Stability against breakup of charges (−2, −2, +3, +2) of masses (5, 1.5, 1, 1) in a plane

Four point charges move in a continuous plane, with H = Σ pᵢ²/2mᵢ + Σᵢ<ⱼ qᵢqⱼ/rᵢⱼ and ħ = 1. Particles 1 to 4 have charges −2, −2, +3, +2 and masses 5, 1.5, 1, 1. E is the bottom of the spectrum, at zero total momentum. Labels such as 13 name groups of particles. Is there a bound state, and by how much?

All bounds are rounded outwards (lower ones down, upper ones up), with T and the required −V rounded up. Percentages come from the printed numbers and, except the first trial function's, are rounded down.

By the HVZ theorem the continuum starts at the lowest breakup into two fragments. A trial energy proves binding only against lower bounds on those. A fragment with no attraction counts as 0, and a pair with attraction −g/r and ν = 1/mᵢ + 1/mⱼ has −2g²/ν. Triples are bounded below by a verified local energy (Barta) or by their pairs. Upper bounds come from Gaussians or from their own breakups. Rounded outwards:
13: g = 6, ν = 1.2, energy −60
14: g = 4, ν = 1.2, energy [−26.667, −26.666]
23: g = 6, ν = 5/3, energy −43.2
24: g = 4, ν = 5/3, energy −19.2
123: [−73.904, −73.505], at least 22% below its pair 13
124: [−27.667, −27.479], at least 3.0% below its pair 14
134: [−60.098, −60.000], not shown to be below its pair 13
234: [−43.261, −43.200], not shown to be below its pair 23

The breakups are:
fragments | their charges | energy
13 + 24 | +1, 0 | −79.2
123 + 4 | −1, +2 | [−73.904, −73.505]
14 + 23 | 0, +1 | [−69.867, −69.866]
134 + 2 | +3, −2 | [−60.098, −60.000]
234 + 1 | +3, −2 | [−43.261, −43.200]
124 + 3 | −2, +3 | [−27.667, −27.479]
12 + 34 | −4, +5 | 0
The lowest is 13 + 24.

A first trial function is exp(−Σ aᵢⱼrᵢⱼ²), with a₁₃ = 39, a₁₄ = 0.12, a₂₃ = 0.14, a₂₄ = 9.0 and the rest zero. Its kinetic energy is Σaν ≈ (39 × 1.2 + 0.12 × 1.2 + 0.14 × 5/3 + 9.0 × 5/3) ≈ 62.2. Each ⟨1/r⟩ is √(2π/Ω), where Ω is the pair's resistance in a network of conductances aᵢⱼ: Ω₁₂ = 3.877, Ω₁₃ = 0.02560, Ω₁₄ = 3.885, Ω₂₃ = 3.875, Ω₂₄ = 0.1103, Ω₃₄ = 3.884. The potential energy is 4 × 1.273 − 6 × 15.67 − 4 × 1.272 − 6 × 1.273 − 4 × 7.547 + 6 × 1.272 ≈ −124.2. The total, about −62.0, is 22% short of −79.200.

Sums of such Gaussians, with every aᵢⱼ locally optimized as a random search adds terms, under a growing cap on their widths, give in ball arithmetic the upper bounds U. Margins are relative, and rounded down.
Gaussians | U | margin below −79.200 | seconds
1 | −62.1 | −21.6% | 0.08
3 | −75.0 | −5.31% | 0.3
8 | −79.9 | 0.883% | 0.8
20 | −84.718 | 6.96% | 1.5
60 | −85.665 | 8.16% | 3.1
200 | −85.778 | 8.30% | 10

U first passes −79.200 with eight Gaussians. The system is bound, by at least 6.57. A separate splitting of H into triples gives E ≥ −99.37, so the binding energy is at most 20.2.

In the last trial state (⟨1/r⟩ is rounded so as to raise the energy, and ⟨r⟩ is uncertified):
pairs | qᵢqⱼ | ⟨1/r⟩ | ⟨r⟩ | ⟨r⟩ of the pair alone
12 | +4 | 7.3798 | 0.211 | –
13 | −6 | 17.508 | 0.120 | 0.100
14 | −4 | 7.9577 | 0.253 | 0.150
23 | −6 | 10.709 | 0.194 | 0.139
24 | −4 | 8.2195 | 0.238 | 0.208
34 | +6 | 5.4893 | 0.286 | –
Its potential energy is thus V ≤ −171.55, and its kinetic energy is found to be T ≤ 48.281/m₁ + 21.780/m₂ + 48.698/m₃ + 12.906/m₄. For other masses the same state, best dilated, gives E ≤ −V²/(4T). That proves binding if it's below each breakup whose fragments don't have opposite charges, since a 1/r tail binds any that do. For example:
change | T | E ≤ | those breakups ≥ | verdict
m₁ × 0.8 | 88.195 | −83.42 | −76.80 (13 + 24) | bound
m₁ × 1.25 | 83.849 | −87.74 | −81.27 (13 + 24) | bound
m₂ × 0.8 | 89.411 | −82.28 | −77.46 (13 + 24) | bound
m₂ × 1.25 | 82.877 | −88.77 | −80.87 (13 + 24) | bound
m₃ × 0.8 | 97.955 | −75.10 | −68.86 (13 + 24) | bound
m₃ × 1.25 | 76.041 | −96.75 | −91.20 (13 + 24) | bound
m₄ × 0.8 | 89.007 | −82.66 | −76.70 (13 + 24) | bound
m₄ × 1.25 | 83.199 | −88.43 | −81.82 (13 + 24) | bound
At the original masses it's enough that −V ≥ 164.85 > √(4 × 85.781 × 79.200). The repulsions add up to at most 62.46 and can only raise thresholds, so they could all be 10% stronger.